Stark shift of difluorophosphine at 100 kV/cm

Treat difluorophosphine (SMILES FPF) as a rigid rotor with principal axes a, b and c, ignoring nuclear spin. Its calculated dipole (B3LYP/def2-TZVPPD) is 1.26 D along the b axis and 0.52 D along the c axis. With no angular momentum about the field, a state is a function of the field's direction n = (x, y, z) in the frame (a, b, c). In GHz, with its rounded rotational constants, a coupling of 0.5034 per D·kV/cm and L = −i n×∇ on the unit sphere,

H = 24.3 L_x² + 8.68 L_y² + 6.72 L_z² − 63.4y − 26.2z.

Bound its lowest eigenvalue E, and how well 100 kV/cm orients the dipole. All claims are about this model, not about experiment.

Bounds, including derived ones and any figure marked "at least", are rounded outwards (lower ones down, upper ones up), and the field term's minimum is rounded down. Gaps and percentages come from the printed bounds.

The field term alone gives E ≥ −68.6003. To use the kinetic energy, take Barta's bound E ≥ min Hψ/ψ with ψ = exp(k·n). The linear part of this local energy is (31.02k_y − 63.4)y + (32.98k_z − 26.2)z, when k_x = 0, and the rest is −24.3(n×k)_x² − 8.68(n×k)_y² − 6.72(n×k)_z². Cancelling the linear part, with k ≈ (0, 2.04, 0.794), proves E ≥ −116.9, worse than before. The better choice k = (0, 0.94, 0.38) has

Hψ/ψ ≈ −34.241y − 13.668z − 7.191x² − 3.509y² + 17.36yz − 21.471z².

Add 25.1(x² + y² + z² − 1), which is zero, and complete the squares:

17.91x² + 21.59(y + 0.402z − 0.7929)² + 0.139(z + 0.3521)² − 38.693.

Done in exact fractions, this gives E ≥ −38.70.

From above, k = (0, 1.3, 0.5) has |⟨n⟩| = coth 2|k| − 1/(2|k|) = 0.648661, with |k| = 1.39284, and energy (0.648661/1.39284)(15.51·1.3² + 16.49·0.5² − 63.4·1.3 − 26.2·0.5). Hence E ≤ −30.35.

For a convergent ladder, keep the spherical harmonics up to J, and within the rest replace the field term by its minimum, about −68.6003. That lowers H and leaves only shell J + 1 coupled; higher shells lie above 6.72(J + 2)(J + 3) − 68.6003. At J = 0 the coupled levels solve E = −63.4²/[3(−37.58 − E)] − 26.2²/[3(−35.62 − E)], the rest of shell 1 lies at −53.20, and the bound is the least of all these.

J | lower | Ritz (upper) | gap/|E| | time
0 | −63 | 0 | 203% | 4 ms
1 | −40 | −26 | 45% | 5 ms
2 | −31.28 | −30.69 | 1.9% | 5 ms
3 | −30.997 | −30.980 | 0.055% | 6 ms
4 | −30.99130 | −30.99103 | 0.00087% | 7 ms
5 | −30.991230 | −30.991227 | 9.7×10⁻⁶% | 8 ms

So the exponentials miss E by 25% from below and 2.1% from above, and the ladder passes them at J = 2 and J = 2. Second-order perturbation theory, −(63.4²/31.02 + 26.2²/32.98)/3 = −50.1, is too low by at least 19. Harmonic libration about the field, with quanta 31.00 and 57.74, gives half their sum less 68.6003, or −24.23, too high by at least 6.7. Taken alone, the dipole along b gives [−27.695, −27.694] and the dipole along c gives [−6.1572, −6.1571]; their sum is too low by at least 2.8.

E is concave in the field, and its slope against the relative field is −√(63.4² + 26.2²)⟨cos⟩, for the angle between dipole and field. At 99 and 101 kV/cm it is at least −30.5341 and −31.4497, against at most −30.9912 midway. So (−30.5341 + 30.9912)/0.01 ≤ √(63.4² + 26.2²)⟨cos⟩ ≤ (−30.9912 + 31.4497)/0.01, and for difluorophosphine ⟨cos⟩ lies in [0.6663, 0.6684]. The last Ritz state has ⟨n⟩ = (0, 0.621, 0.245), uncertified, for a dipole along (0, 0.924, 0.382). The next eigenvalue of this H, 15.4 above E without a field, lies in [−2.192770, −2.192720] by the last row's matrices, which is 28.7984 to 28.7986 above it.

Gaps and ratios use the printed bounds unless stated. Intermediate decimals and uncertified values are each rounded from full precision. The comparisons with E use the table's best bounds, which are tighter than the worked exponentials'.